Choosing N-representability conditions beyond P, Q and G: 10 electrons in 8 orbitals of acrylamide with its C3–O bond stretched to 2.35 Å

Acrylamide (C₃H₅NO, SMILES C=CC(N)=O, with its heavy atoms numbered from the left), with its C3–O bond stretched from 1.21 to 2.35 Å. It lies in the xy plane. Bond lengths in Å: C1–C2 1.32; C3–N 1.36. We keep 10 electrons in 8 localized RHF/6-31G orbitals, and freeze the other 28. Filled in the mean field: 1 = σ(C3–O), 2 = s(O), 3 = pz(O), 4 = p(O), 5 = πz(C1–C2). Empty: 6 = πz*(C1–C2), 7 = πz*(C3–N), 8 = σ*(C3–O).

H = Σ h_pq E_pq + ½ Σ (pq|rs)(E_pq E_rs − δ_qr E_ps), where E_pq = a_p†a_q + b_p†b_q, and a and b annihilate up and down electrons. Our bounds are for this finite model, defined by these rounded integrals, with h_pq = h_qp, (pq|rs) = (qp|rs) = (rs|pq) and all others zero. Repulsion integrals under 3 were replaced by their mean field. All energies are in millihartree.
h11 = −3374, h22 = −5579, h33 = −4902, h44 = −4899, h55 = −2253, h66 = −1880, h77 = −2446, h88 = −4759, h12 = −96, h14 = 5, h18 = 573, h24 = 14, h28 = 123, h35 = −4, h37 = 108, h56 = 93, h57 = −146, h67 = 45
(11|11) = 598, (11|22) = 315, (11|33) = 309, (11|44) = 309, (11|55) = 244, (11|66) = 225, (11|77) = 478, (11|88) = 374, (22|22) = 794, (22|33) = 761, (22|44) = 759, (22|55) = 152, (22|66) = 147, (22|77) = 207, (22|88) = 720, (33|33) = 786, (33|44) = 706, (33|55) = 152, (33|66) = 147, (33|77) = 207, (33|88) = 672, (44|44) = 783, (44|55) = 153, (44|66) = 149, (44|77) = 206, (44|88) = 671, (55|55) = 436, (55|66) = 452, (55|77) = 276, (55|88) = 169, (66|66) = 504, (66|77) = 255, (66|88) = 161, (77|77) = 546, (77|88) = 258, (88|88) = 716
(12|12) = 14, (13|13) = 5, (14|14) = 5, (15|15) = 3, (17|17) = 56, (18|18) = 85, (23|23) = 155, (24|24) = 154, (28|28) = 141, (34|34) = 39, (38|38) = 36, (48|48) = 36, (56|56) = 132, (57|57) = 27, (67|67) = 10, (78|78) = 8
(11|12) = 8, (11|18) = 94, (11|28) = −48, (11|37) = 7, (11|56) = −31, (11|57) = 56, (11|67) = 7, (22|18) = −142, (22|28) = 8, (22|37) = −28, (22|56) = −3, (22|57) = 14, (33|12) = 4, (33|18) = −128, (33|28) = −6, (33|37) = −29, (33|56) = −3, (33|57) = 14, (44|12) = 4, (44|18) = −128, (44|28) = −6, (44|37) = −25, (44|57) = 14, (55|14) = −3, (55|18) = 31, (55|24) = −7, (55|28) = −14, (55|37) = 5, (55|56) = −21, (55|57) = −40, (55|67) = 17, (66|14) = −3, (66|18) = 26, (66|24) = −8, (66|28) = −12, (66|37) = 4, (66|56) = 15, (66|57) = −50, (66|67) = 12, (77|18) = 99, (77|28) = −29, (77|37) = 11, (77|56) = −50, (77|57) = 61, (77|67) = 7, (88|12) = 7, (88|18) = −116, (88|28) = −16, (88|37) = −21, (88|56) = −9, (88|57) = 22
(12|18) = −4, (12|28) = −43, (13|17) = 5, (13|23) = 3, (13|38) = −11, (14|24) = 3, (14|48) = −12, (15|17) = 12, (15|78) = 4, (17|23) = 6, (17|58) = 4, (17|78) = 20, (18|28) = −6, (18|37) = 10, (18|56) = −11, (18|57) = 16, (18|67) = 3, (23|27) = −8, (23|38) = −6, (24|48) = −6, (28|57) = −4, (56|67) = −31, (57|67) = −5

How cheaply can we bound the energy E of the lowest singlet to within 1? The variational 2-RDM (two-electron reduced density matrix) lower bound, or bootstrap, is a semidefinite program. Its unknowns are the one- and two-body moments (expectation values), and it minimizes ⟨H⟩ under conditions that the true state meets. The moments that it finds, the minimizer, need not be those of any state. They can be taken real, and averaged over spin rotations and the changes of orbitals' signs that leave H unchanged. We start with the sum rules ⟨N⟩ = 10, ⟨E_pq N⟩ = 10⟨E_pq⟩ and ⟨S²⟩ = 0, and with ⟨O†O⟩ ≥ 0 for every O that removes two electrons (the P condition), adds two (Q) or moves one (G). At each step we try further conditions, going on to larger ones, up to a limit, if none gains much. We shortlist them by their results, and from that list keep the cheapest that meets the target, or else the cheapest that gains at least three quarters as much as the best.

For orbital 1, say, n1 = E11, m1 = 2 − n1, S1 is its spin, and z1, s1 and d1 project on zero, single and double occupation. A configuration lists the number of electrons in each orbital. The upper bound comes from a trial state, here the lowest singlet eigenvector, at −23989.04. Its main configurations, with their weights rounded down, are 22222000 84.3%, 12122011 4.1%, 22220200 3.0%, 22122010 1.7%, 22022002 1.6%, 22202002 1.6%. Numbers are computed in floating point unless they are called proved. Proved bounds are rounded outwards. Unproved energies and gains can be off by 1 in their last digit, as we round them so that they add up. Working uses the printed numbers, an expectation value given without working uses the unrounded moments, and a 0 may be a small number rounded.

Step 1. P, Q and G give −24011.91, which leaves a gap of 22.87. We show a few of the moments, rounded, in units of 10⁻³. We mostly pick ones that differ a lot from the trial state's, or that a test below depends on.
moment | meaning | trial state | minimizer
d6 | πz*(C1–C2) doubly occupied | 35 | 38
m3 | holes in pz(O) | 104 | 283
m5n6 | holes in πz(C1–C2) times electrons in πz*(C1–C2) | 141 | 162
m5n7 | holes in πz(C1–C2) times electrons in πz*(C3–N) | 12 | 98
S1·S6 | spin correlation of σ(C3–O) and πz*(C1–C2) | 1 | 21
S3·S7 | spin correlation of pz(O) and πz*(C3–N) | −41 | −129
E81 | an electron from σ(C3–O) to σ*(C3–O) | −92 | −227
Against the trial state, the minimizer changes the terms of H that move no electrons by +54.5. Among the others, it saves most on moving an electron from σ(C3–O) to σ*(C3–O) (−38.9), then a pair from σ(C3–O) to σ*(C3–O) (−18.4).
With K = n6 + n7 + n8 electrons excited, ⟨K(K − 1)⟩/⟨K⟩ would be 1 for double excitations alone. It is 1.06 in the trial state and 1.84 in the minimizer, whose excitations come in larger bunches.

Erdahl's T1 condition is ⟨O†O + OO†⟩ ≥ 0 for any sum O of products of three annihilators. The three-body terms cancel. T2 is like T1, but for products of a creator followed by two annihilators. The negative eigenvalues of the whole T1 matrix, over spin orbitals, add up to −872 in those units, with most weight on products of the orbitals 567 (11%), 178 (8%), 137 (7%) and 568 (7%). Those of T2 add up to −4459, led by 3†17 (4%), 8†17 (3%), 1†18 (3%) and 7†38 (2%).

To find the numbered tests, we scan thousands of simple inequalities at the minimizer, and pick a few that it breaks, favouring short ones with a large estimated gain.

(1) The spin of σ(C3–O) can couple to πz*(C1–C2) only while that holds one electron, and S1·S6 is −¾ in a singlet and ¼ in a triplet. So S1·S6 ≤ ¼ s6.
⟨¼ s6 − S1·S6⟩ = ¼(38) − 21 = −11.5, which is impossible. The trial state gives 1.2.

(2) An odd number of electrons in πz(C1–C2), πz*(C1–C2) and πz*(C3–N) leaves a net spin. With Y = m5 − n6 − n7 + 1 and T = S5 − S6 + S7, Y + 2Tz is odd, so its square is at least 1, and averaging over rotations gives 3Y² + 4T² ≥ 3.
⟨Y²⟩ = ⟨1 + 3 m5 − n6 − n7 + 2 z5 + 2 d6 + 2 d7 − 2 m5n6 − 2 m5n7 + 2 n6n7⟩ = 1000 + 3(87) − 114 − 214 + 2(41) + 2(38) + 2(20) − 2(162) − 2(98) + 2(58) = 727
⟨T²⟩ = ⟨¾ s5 + ¾ s6 + ¾ s7 − 2 S5·S6 + 2 S5·S7 − 2 S6·S7⟩ = ¾(5) + ¾(38) + ¾(173) − 2(0) + 2(−4) − 2(7) = 140
⟨3Y² + 4T² − 3⟩ = 3(727) + 4(140) − 3000 = −259, which is impossible. The trial state gives 27.9.

T2′ extends T2 by letting each of its two squares add its own single annihilators, on any of the same orbitals, to O. Braces limit O to some orbitals. Three sets in braces give the orbitals for each of O's three factors. Doublet or quartet limits O to that spin. We can ask that a few orbitals have a positive reduced density matrix, with only the electron numbers and spins that the other orbitals can complete. Its higher moments are new unknowns, shared with any other condition on those orbitals.
A condition's cost is its number of Lagrange multipliers: one for an equation or inequality, and r(r + 1)/2 for each spin block with r rows, which makes 6304 for P, Q and G. Its least eigenvalue is that of its matrix at the current minimizer, in the moments' units, with a row for each distinct product of operators. Its gain is the rise in the bound when we add it and solve again. A density matrix has a row for each allowed state. Higher moments are chosen to make the least eigenvalue as large as possible, even where kept conditions share them.
To search for good orbitals for a type of condition, we estimate the gains of many choices, solve with up to three of the most promising, and list the best. Other candidates may just take the orbitals of a numbered test. In all we solve with 13 conditions, and list 8.
condition | cost | least eigenvalue | gain
(1) alone | 1 | – | 0.24
(1) for every choice of orbitals | 56 | – | 0.35
density matrix of {5,6,7} | 105 | −1.6 | 4.21
T1 on {1,5,6,7} | 220 | −22 | 4.07
T1 on {7,8}{1,6,7}{1,5,7,8} | 423 | −25 | 5.67
quartet T1 on {1,2,3,5,6,7,8} | 630 | −11 | 1.69
density matrix of {1,2,7,8} | 902 | −0.81 | 7.68
T2′ on {1,3,5,7}†{1,8}{1,7,8} | 981 | −30 | 5.38
We keep the density matrix of {1,2,7,8}, and the gap falls to 15.19.

Step 2.
moment | meaning | trial state | minimizer
m3 | holes in pz(O) | 104 | 281
n8 | electrons in σ*(C3–O) | 143 | 297
m5n6 | holes in πz(C1–C2) times electrons in πz*(C1–C2) | 141 | 168
m5n7 | holes in πz(C1–C2) times electrons in πz*(C3–N) | 12 | 98
E81 | an electron from σ(C3–O) to σ*(C3–O) | −92 | −207
⟨K(K − 1)⟩/⟨K⟩ is 1.72, against 1.06 in the trial state.

The negative eigenvalues of T1 add up to −709, led by 567 (12%), 156 (7%), 568 (6%) and 578 (5%). Those of T2 add up to −3717, led by 3†17 (3%), 5†58 (3%), 3†56 (2%) and 1†18 (2%).

(3) An odd number of electrons in s(O), πz(C1–C2), πz*(C1–C2) and πz*(C3–N) leaves a net spin. With Y = m2 − m5 + n6 + n7 − 1 and T = S2 + S5 − S6 + S7, Y + 2Tz is odd, so 3Y² + 4T² ≥ 3.
⟨Y²⟩ = ⟨1 − m2 + 3 m5 − n6 − n7 + 2 z2 + 2 z5 + 2 d6 + 2 d7 − 2 m2m5 + 2 m2n6 + 2 m2n7 − 2 m5n6 − 2 m5n7 + 2 n6n7⟩ = 1000 − 6 + 3(93) − 127 − 187 + 2(3) + 2(43) + 2(40) + 2(13) − 2(5) + 2(6) + 2(1) − 2(168) − 2(98) + 2(59) = 747
⟨T²⟩ = ⟨¾ s2 + ¾ s5 + ¾ s6 + ¾ s7 + 2 S2·S5 − 2 S2·S6 + 2 S2·S7 − 2 S5·S6 + 2 S5·S7 − 2 S6·S7⟩ = ¾(1) + ¾(7) + ¾(48) + ¾(162) + 2(0) − 2(0) + 2(0) − 2(1) + 2(−12) − 2(4) = 129.5
⟨3Y² + 4T² − 3⟩ = 3(747) + 4(129.5) − 3000 = −241, which is impossible. The trial state gives 30.

(4) X = n6 + n7 − m5, the electrons in πz(C1–C2), πz*(C1–C2) and πz*(C3–N) less 2, takes integer values, so X² ≥ X.
⟨X⟩ = ⟨n6 + n7 − m5⟩ = 127 + 187 − 93 = 221
⟨X²⟩ = ⟨m5 + n6 + n7 + 2 z5 + 2 d6 + 2 d7 − 2 m5n6 − 2 m5n7 + 2 n6n7⟩ = 93 + 127 + 187 + 2(43) + 2(40) + 2(13) − 2(168) − 2(98) + 2(59) = 185
⟨½X(X − 1)⟩ = ½(185) − ½(221) = −18, which is impossible. The trial state gives 6.5.

We solve with 13 conditions, and list 8.
condition | cost | least eigenvalue | gain
(4) for every choice of orbitals | 56 | – | 0.81
density matrix of {5,6,7} | 105 | −1.5 | 3.82
T1 on {5,7}{6,8}{1,5,6} | 246 | −19 | 2.87
T1 on {1,2,5,6,7} | 875 | −20 | 3.37
density matrix of {1,5,6,7} | 902 | −0.58 | 6.31
density matrix of {2,5,6,7} | 902 | −0.52 | 3.93
T2 on {1,5,6,7,8}†{5}{1,3,6,7} | 1030 | −23 | 1.23
T2′ on {1,3,5,7,8}†{5,6}{6,7} | 1248 | −23 | 1.64
We keep the density matrix of {1,5,6,7}, and the gap falls to 8.88.

Step 3. The unit is now 10⁻⁴.
moment | meaning | trial state | minimizer
m1 | holes in σ(C3–O) | 785 | 1600
m3 | holes in pz(O) | 1039 | 1850
S3·S7 | spin correlation of pz(O) and πz*(C3–N) | −413 | −840
E81 | an electron from σ(C3–O) to σ*(C3–O) | −924 | −1736
E81² | a pair from σ(C3–O) to σ*(C3–O) | −1494 | −2305
⟨K(K − 1)⟩/⟨K⟩ is 1.58, against 1.06 in the trial state.

The negative eigenvalues of T1 add up to −3448, led by 567 (11%), 156 (7%), 388 (6%) and 466 (6%). Those of T2 add up to −21564, led by 5†46 (3%), 1†38 (3%), 8†56 (3%) and 3†17 (2%).

The stability condition is ⟨[O†, [H, O]]⟩ ≥ 0 for every combination O of the E_pq, which keeps N and S and so can't lower the energy.
We solve with 16 conditions, and list 9.
condition | cost | least eigenvalue | gain
density matrix of {1,3,7} | 105 | −5.3 | 0.20
quartet T1 on {1,3,5,6,7,8} | 210 | −72 | 0.30
T1 on {3,5,6,7} | 220 | −68 | 0.30
T2 on {1,2,8}†{1,8}{3,7} | 378 | −53 | 0.27
density matrix of {2,5,6,7} | 902 | −0.07 | 0.03
T1 on {1,7}{1,5,7,8}{3,5,6,7,8} | 1008 | −113 | 1.04
stability condition | 2080 | – | 0.00
T1 on {1,3,5,6,7,8} | 2695 | −149 | 2.16
quartet T2 on {1,3,5,6,8}†{1,5,6,7,8}{3,5,6,7,8} | 2850 | −160 | 0.90
The last addition has cut the gain of the density matrix of {2,5,6,7} from 3.93 to 0.03. We keep T1 on {1,3,5,6,7,8}, and the gap falls to 6.72.

Step 4.
moment | meaning | trial state | minimizer
m4n6 | holes in p(O) times electrons in πz*(C1–C2) | 27 | 737
m5n8 | holes in πz(C1–C2) times electrons in σ*(C3–O) | 137 | 919
n6n8 | electrons in πz*(C1–C2) times electrons in σ*(C3–O) | 147 | 1124
E81 | an electron from σ(C3–O) to σ*(C3–O) | −924 | −1500
E81² | a pair from σ(C3–O) to σ*(C3–O) | −1494 | −2233
Against the trial state, the minimizer changes the terms of H that move no electrons by +23.7. Among the others, it saves most on moving an electron from σ(C3–O) to σ*(C3–O) (−16.4), then a pair from σ(C3–O) to σ*(C3–O) (−6.3).
⟨K(K − 1)⟩/⟨K⟩ is 1.54, against 1.06 in the trial state.

The negative eigenvalues of T1 add up to −1281, led by 466 (21%), 156 (9%), 467 (8%) and 388 (7%). Those of T2 add up to −9916, led by 5†46 (9%), 4†15 (3%), 6†56 (2%) and 3†17 (2%).

We solve with 17 conditions, and list 12. From a long list like this one we also drop some at random, but never the best of all.
condition | cost | least eigenvalue | gain
density matrices of {4,5,6}, {4,5,8}, {4,6,8} and {5,6,8} | 420 | −15 | 0.14
quartet T1 on {1,3,4,5,6,7,8} | 630 | −22 | 0.01
T1 on {1,7}{1,5,7,8}{3,5,6,7,8} | 1008 | 0.94 | 0.00
T1 on {1,4}{1,5,6,7}{5,6,7,8} | 1039 | −154 | 0.07
stability condition | 2080 | – | 0.00
T1 on {1,2,4,5,6,7} | 2695 | −158 | 0.07
T1 on {1,3,4,5,6,7,8} | 6958 | −159 | 0.17
quartet T2 on {1,3,5,6,7,8}†{1,4,5,6,7,8}{3,4,5,6,7,8} | 8001 | −132 | 0.35
all of T1 | 15792 | −164 | 0.39
quartet T2 | 25200 | −138 | 0.65
T2′ on {1,2,5,6,7,8} | 30201 | −165 | 4.28
T2 on {1,3,4,5,6,7,8}†{1,4,5,6,8}{1,4,5,6,7,8} | 35700 | −238 | 0.43
We keep T2′ on {1,2,5,6,7,8}, and the gap falls to 2.44.

Step 5.
moment | meaning | trial state | minimizer
m3 | holes in pz(O) | 1039 | 1412
n8 | electrons in σ*(C3–O) | 1428 | 1867
S3·S7 | spin correlation of pz(O) and πz*(C3–N) | −413 | −605
E76 | an electron from πz*(C1–C2) to πz*(C3–N) | −276 | −400
E81 | an electron from σ(C3–O) to σ*(C3–O) | −924 | −1164

The negative eigenvalues of T1 add up to −466, led by 456 (22%), 156 (17%), 178 (13%) and 478 (7%). Those of T2 add up to −2539, led by 3†17 (4%), 8†17 (4%), 7†37 (4%) and 4†14 (3%).

condition | cost | least eigenvalue | gain
stability condition | 2080 | – | 0.00
all of T1 | 15792 | −45 | 0.11
T2′ on {1,5,6,7,8}†{1,3,5,6,8}{1,3,5,7,8} | 19503 | −23 | 0.37
quartet T2 | 25200 | −46 | 0.25
We keep T2′ on {1,5,6,7,8}†{1,3,5,6,8}{1,3,5,7,8}, and the gap falls to 2.07.

Step 6.
moment | meaning | trial state | minimizer
m3 | holes in pz(O) | 1039 | 1380
n8 | electrons in σ*(C3–O) | 1428 | 1800
S3·S7 | spin correlation of pz(O) and πz*(C3–N) | −413 | −569
E76 | an electron from πz*(C1–C2) to πz*(C3–N) | −276 | −393
E81 | an electron from σ(C3–O) to σ*(C3–O) | −924 | −1145

The negative eigenvalues of T1 add up to −357, led by 456 (32%), 178 (24%), 156 (17%) and 478 (15%). Those of T2 add up to −1612, led by 4†14 (4%), 4†48 (4%), 4†45 (3%) and 4†46 (3%).

We solve with 6 conditions, and list 5.
condition | cost | least eigenvalue | gain
density matrix of {1,3,4,8} | 902 | −0.49 | 0.25
quartet T1 | 1596 | −27 | 0.02
stability condition | 2080 | – | 0.00
T2′ on {4,5,6,7,8}†{1,4,5,8}{1,4,6,7,8} | 16513 | −37 | 0.04
quartet T2 | 25200 | −24 | 0.09
We keep the density matrix of {1,3,4,8}, and the gap falls to 1.82.

In one more step we solve with 4 conditions, but the one that we would keep narrows the gap by only 5%. We stop without it.

These six additions cost 55105, and fall short of the target. Leaving out each addition in turn would lose 0.29, 0.37, 0.07, 0.67, 0.32 and 0.25. For comparison, P, Q and G would leave 9.63 with all of T1 at a cost of 15792, or 2.22 with all of T2′ at a cost of 164856.

For the conditions that we kept, the Lagrange multipliers write H as a constant plus terms with nonnegative expectation values (a sum-of-squares certificate, too long to print). Rounding them and the trial state, checking in exact arithmetic and rounding the result outwards proves −23990.86 ≤ E ≤ −23989.03.
Evaluating the certificate in the trial state shows where the remaining gap is, rounded so as to add up: 0.06 in P, 0.05 in Q, 0.42 in G, 0.22 in the density matrix of {1,2,7,8}, 0.07 in the density matrix of {1,5,6,7}, 0.07 in T1 on {1,3,5,6,7,8}, 0.44 in T2′ on {1,2,5,6,7,8}, 0.29 in T2′ on {1,5,6,7,8}†{1,3,5,6,8}{1,3,5,7,8} and 0.20 in the density matrix of {1,3,4,8}.